Weighted cluster bounds for the Hubbard model on a two-dimensional net with triangles, four-rings, pentagons and three sites per cell at n = 1

Spin-½ electrons move on an infinite two-dimensional lattice with sites A, B and C in each cell. Each cell's bonds, with the far end's cell offset in brackets, are of four types:
  α: A–B, A–B(0,1)
  β: B–C, B–C(0,1)
  γ: A–A(0,1)
  δ: A–C(1,1)
Coordination numbers are 5 for A, 4 for B, and 3 for C.

  H = −Σ_bonds t T_ij + Σ_sites U d_i,

with T_ij = Σ_σ (c†_iσ c_jσ + h.c.), n_i = n_i↑ + n_i↓ and d_i = n_i↑ n_i↓. Here t = 1 and U = 5. There is n = 1 electron per site, and e is the ground-state energy per site. How well do clusters of 2 to 7 sites, and stars, bound e from below?

Bounds are rounded outwards (lower ones down, upper ones up), and levels are rounded down unless marked “about”. Unless stated otherwise, gaps and percentages come from the printed numbers.

Single bonds. Sharing each site's terms equally among its bonds writes H − μ Σ n_i, with μ = 2, as a sum of two-site operators h.
  α, 2 per cell (1 = A, 2 = B): h = −T_12 + d_1 + 1.25 d_2 − 0.4 n_1 − 0.5 n_2. With N = 0 to 4 electrons the lowest levels are 0, −0.45 − 0.05√401 ≥ −1.4513, −2.4152, −0.225 − 0.025√1609 ≥ −1.2279 and 0.45.
  β, 2 per cell (1 = B, 2 = C): h = −T_12 + 1.25 d_1 + (5/3) d_2 − 0.5 n_1 − (2/3) n_2. The levels are 0, −7/12 − (1/12)√145 ≥ −1.5868, −2.5665, −7/24 − 0.125√65 ≥ −1.2995 and 7/12.
  γ, 1 per cell (1 = A, 2 = A): h = −T_12 + (d_1 + d_2) − 0.4(n_1 + n_2). The levels are 0, −1.4, −0.3 − 0.5√17 ≥ −2.3616, −1.2 and 0.4.
  δ, 1 per cell (1 = A, 2 = C): h = −T_12 + d_1 + (5/3) d_2 − 0.4 n_1 − (2/3) n_2. The levels are 0, −8/15 − (1/15)√229 ≥ −1.5422, −2.5088, −4/15 − 0.2√26 ≥ −1.2865 and 8/15.
A cell has ⟨Σ n_i⟩ = 3, so e ≥ [2 × (−2.4152) + 2 × (−2.5665) − 2.3616 − 2.5088 + 2 × 3]/3 = −2.9446.

Stars. Give each site its own terms, with μ = 2.5, and half of each of its bonds. Its neighbours then enter through a single orbital 2, with hopping ½√(Σt²).
  A: Σt² = 5 × 1², so h = −√1.25 T_12 + 5 d_1 − 2.5 n_1, with lowest levels 0, −1.25 − 0.75√5 ≥ −2.9271, −1.25 − 0.25√105 ≥ −3.8118, −1.25 − 0.75√5 ≥ −2.9271 and 0 for N = 0 to 4.
  B: Σt² = 4 × 1², so h = −T_12 + 5 d_1 − 2.5 n_1, with lowest levels 0, −1.25 − 0.25√41 ≥ −2.8508, −1.25 − 0.25√89 ≥ −3.6085, −1.25 − 0.25√41 ≥ −2.8508 and 0 for N = 0 to 4.
  C: Σt² = 3 × 1², so h = −√0.75 T_12 + 5 d_1 − 2.5 n_1, with lowest levels 0, −1.25 − 0.25√37 ≥ −2.7707, −1.25 − 0.25√73 ≥ −3.3861, −1.25 − 0.25√37 ≥ −2.7707 and 0 for N = 0 to 4.
So e ≥ [−3.8118 − 3.6085 − 3.3861 + 2.5 × 3]/3 ≥ −1.1022.

Upper bounds come from trial states. Uncorrelated sites, filled at random so as to minimize just the on-site terms, have energy 0. A Hartree–Fock state in a doubled cell (local spins up to 0.39, hardly any net spin) gives e ≤ −0.6172. Separate strips holding 11/12 of the bonds, in matrix-product states of bond dimension 120, give e ≤ −0.6436. A gap is the distance from a lower bound to −0.6436, relative to the energy 0.6436 gained over the uncorrelated sites.

Anderson's clusters. Averaging a ground state over the lattice's symmetries keeps its energy and gives equivalent terms equal means. So if a cluster operator h has the same total coefficient, for each type of term, as one cell of H − μ Σ n_i, then 3e − 3μ = ⟨h⟩, which is at least the lowest level λ of h over all sectors of particle number and Sᶻ. Each bound has its own best μ, and a cluster's means refer to a mixture of the lowest states of h with the right density. Several clusters (I, II, …) may share h, and then their λ add. In equal sharing, each of them counts once for every symmetric copy that it has per cell. The table gives the lower bound on e when each total is shared equally, and when the shares are optimized. Sites are named by position, so B10 is site B of cell (1,0).
row | sites | shape | bonds | largest sector | equal weights | optimized | gap | seconds
(a) | A00 A01 B01; A00 B10 C11 | triangle; path | 2α 1γ; 1β 1δ | 9 | −1.7298 | −1.5588 | 142% | 0.1
(b) | A00 A01 B01 C01; A00 A01 B01 C11 | triangle, one dangling site; triangle, one dangling site | 2α 1β 1γ; 2α 1γ 1δ | 36 | −1.8601 | −1.5235 | 137% | 0.2
(c) | A00 A01 B01 C01; A00 B10 B11 C11 | triangle, one dangling site; star | 2α 1β 1γ; 2β 1δ | 36 | −1.5406 | −1.2986 | 102% | 0.2
(d) | A00 A01 B01 C01 C11 | triangle, two dangling sites | 2α 1β 1γ 1δ | 100 | −1.5573 | −1.5104 | 135% | 0.1
(e) | A01 A10 A11 B11 C12 | triangle, two dangling sites | 2α 1β 1γ 1δ | 100 | −1.4560 | −1.4202 | 121% | 0.1
(f) | A00 B00 A01 B01 C01 C11 | triangle, 4-ring, one dangling site | 3α 2β 1γ 1δ | 400 | −1.3063 | −1.2046 | 87% | 0.4
(g) | A01 A10 A11 B11 C11 C12 | triangle, three dangling sites | 2α 2β 1γ 1δ | 400 | −1.4304 | −1.3338 | 107% | 0.4
(h) | A00 A01 B01 A02 B02 C02 C12 | two triangles, 4-ring, one dangling site | 4α 2β 2γ 1δ | 1225 | −1.2731 | −1.0989 | 71% | 1
(i) | A01 A10 A11 B11 C11 B12 C12 | triangle, 4-ring, two dangling sites | 3α 3β 1γ 1δ | 1225 | −1.3440 | −1.1657 | 81% | 1
With equal weights (b), (d) and (i) each lose to some smaller cluster. Optimized, (f) with 6 sites beats every equal-weight row.

Number the sites as listed, from 1. Row (a) has bonds α 13 23, γ 12 in I and β 23, δ 13 in II. Its optimized weights, at μ = 3.24, round to
  h on I = −2(T_13 + T_23)/2 − T_12 + 5.14(d_1 + d_2)/2 + 1.87 d_3 − 3.35(n_1 + n_2)/2 − 1.51 n_3.
  h on II = −2 T_23 − T_13 − 0.14 d_1 + 3.13 d_2 + 5 d_3 + 0.11 n_1 − 1.73 n_2 − 3.24 n_3.
With 0, 1, 2, … electrons the lowest levels are about 0.00, −3.62, −6.637, −6.639, −6.17, −4.61, −2.71 on I; 0.00, −4.76, −7.757, −7.758, −7.756, −5.47, −1.73 on II. The proved minima give e ≥ [−6.6389 − 7.7576 + 3.24 × 3]/3 ≥ −1.5589. A separate certificate, not shown, has less rounded coefficients, and its own minima over all particle numbers give −1.5588.

Row (c) has bonds α 13 23, β 34, γ 12 in I and β 24 34, δ 14 in II. Its optimized weights, at μ = 3.38, round to
  h on I = −2(T_13 + T_23)/2 − 0.08 T_34 − T_12 + 5.05(d_1 + d_2)/2 + 3.34 d_3 − 0.09 d_4 − 3.4(n_1 + n_2)/2 − 2.06 n_3 + 0.04 n_4.
  h on II = −1.92(T_24 + T_34)/2 − T_14 − 0.05 d_1 + 1.66(d_2 + d_3)/2 + 5.09 d_4 + 0.02 n_1 − 1.32(n_2 + n_3)/2 − 3.42 n_4.
The levels are about 0.00, −3.83, −6.96, −7.120, −7.116, −7.114, −6.51, −4.68, −2.54 on I; 0.00, −4.18, −6.21, −6.75, −6.919, −6.922, −6.873, −5.49, −2.74 on II. The proved minima give e ≥ [−7.1196 − 6.9219 + 3.38 × 3]/3 = −1.3005. A separate certificate with less rounded coefficients gives −1.2986.

Row (f) has bonds α 12 14 34, β 25 45, γ 13, δ 16. Its optimized weights, at μ = 2.17, round to
  h = −0.83 T_12 − 0.96 T_14 − 0.21 T_34 − 0.92 T_25 − 1.08 T_45 − T_13 − T_16 + 4.7 d_1 + 0.3 d_3 + 1.75 d_2 + 3.25 d_4 + 3.85 d_5 + 1.15 d_6 − 2.15 n_1 − 0.02 n_3 − 0.72 n_2 − 1.45 n_4 − 1.75 n_5 − 0.42 n_6.
The levels are about 0.00, −3.79, −6.96, −8.56, −9.57, −10.095, −10.124, −9.80, −9.00, −7.52, −5.56, −2.10, 1.98. The proved minimum gives e ≥ [−10.1238 + 2.17 × 3]/3 = −1.2046.

Row (h) has bonds α 13 23 25 45, β 36 56, γ 12 24, δ 27. In its certificate, at μ = 2.33, h is the sum over rows of the coefficient times the average of the operators.
operators | equal share | mean at equal shares (uncertified) | optimized coefficient, rounded
T_ij on α bonds, total −2:
  T_13, T_45 | 1/2 | 0.96 | −0.22
  T_23, T_25 | 1/2 | 0.31 | −1.78
d_i on A, total 5:
  d_1, d_4 | 2/3 | 0.09 | 0.14
  d_2 | 1/3 | 0.17 | 4.86
d_i on C, total 5:
  d_6 | 1/2 | 0.17 | 3.78
  d_7 | 1/2 | 0.13 | 1.22
n_i on A, total −2.33:
  n_1, n_4 | 2/3 | 1.00 | 0.03
  n_2 | 1/3 | 1.00 | −2.36
n_i on C, total −2.33:
  n_6 | 1/2 | 1.02 | −1.79
  n_7 | 1/2 | 1.00 | −0.54
The terms that leave no choice add −2(T_36 + T_56)/2 − (T_12 + T_24)/2 − T_27 + 5(d_3 + d_5)/2 − 2.33(n_3 + n_5)/2.
The levels are about 0.00, −3.80, −6.98, −8.58, −9.61, −10.265, −10.289, −10.287, −10.19, −10.04, −9.22, −8.01, −6.23, −2.91, 1.02. The proved minimum gives e ≥ [−10.2894 + 2.33 × 3]/3 = −1.0998. A separate certificate with less rounded coefficients gives −1.0989. Equal weights let ⟨T_13⟩ exceed ⟨T_23⟩ by 0.65, and the optimum brings both to about 0.52.

Reweighting (h) gains 0.1742, or 28% of its gap at equal weights. By the unrounded bounds of separate runs, reweighting only T_ij gives 37% of that gain, only d_i gives 6% and only n_i gives under 1%. Reweighting all but T_ij gives 25%, all but d_i gives 37% and all but n_i gives 56%.

The gap 0.4553 of (h) splits among the terms of H by the difference of their uncertified means:
term | coefficient per site | mean in the bound | in the best trial state | part of the gap
T_ij on α bonds | −2/3 | 0.5202 | 0.6580 | −0.0919
T_ij on β bonds | −2/3 | 1.0943 | 0.6040 | 0.3269
T_ij on γ bonds | −1/3 | 0.6969 | 0.3824 | 0.1048
T_ij on δ bonds | −1/3 | 1.2969 | 0.5242 | 0.2576
d_i on A | 5/3 | 0.1459 | 0.1057 | −0.0670
d_i on B | 5/3 | 0.1077 | 0.1132 | 0.0092
d_i on C | 5/3 | 0.1316 | 0.0811 | −0.0842
These approximate parts add up to 0.4554.

Result: −1.0989 ≤ e ≤ −0.6436, a gap of 71%. The lower bound comes from the separate certificate for row (h). The best mean-field energy found, −0.6172, is too high by 0.0264 to 0.4817.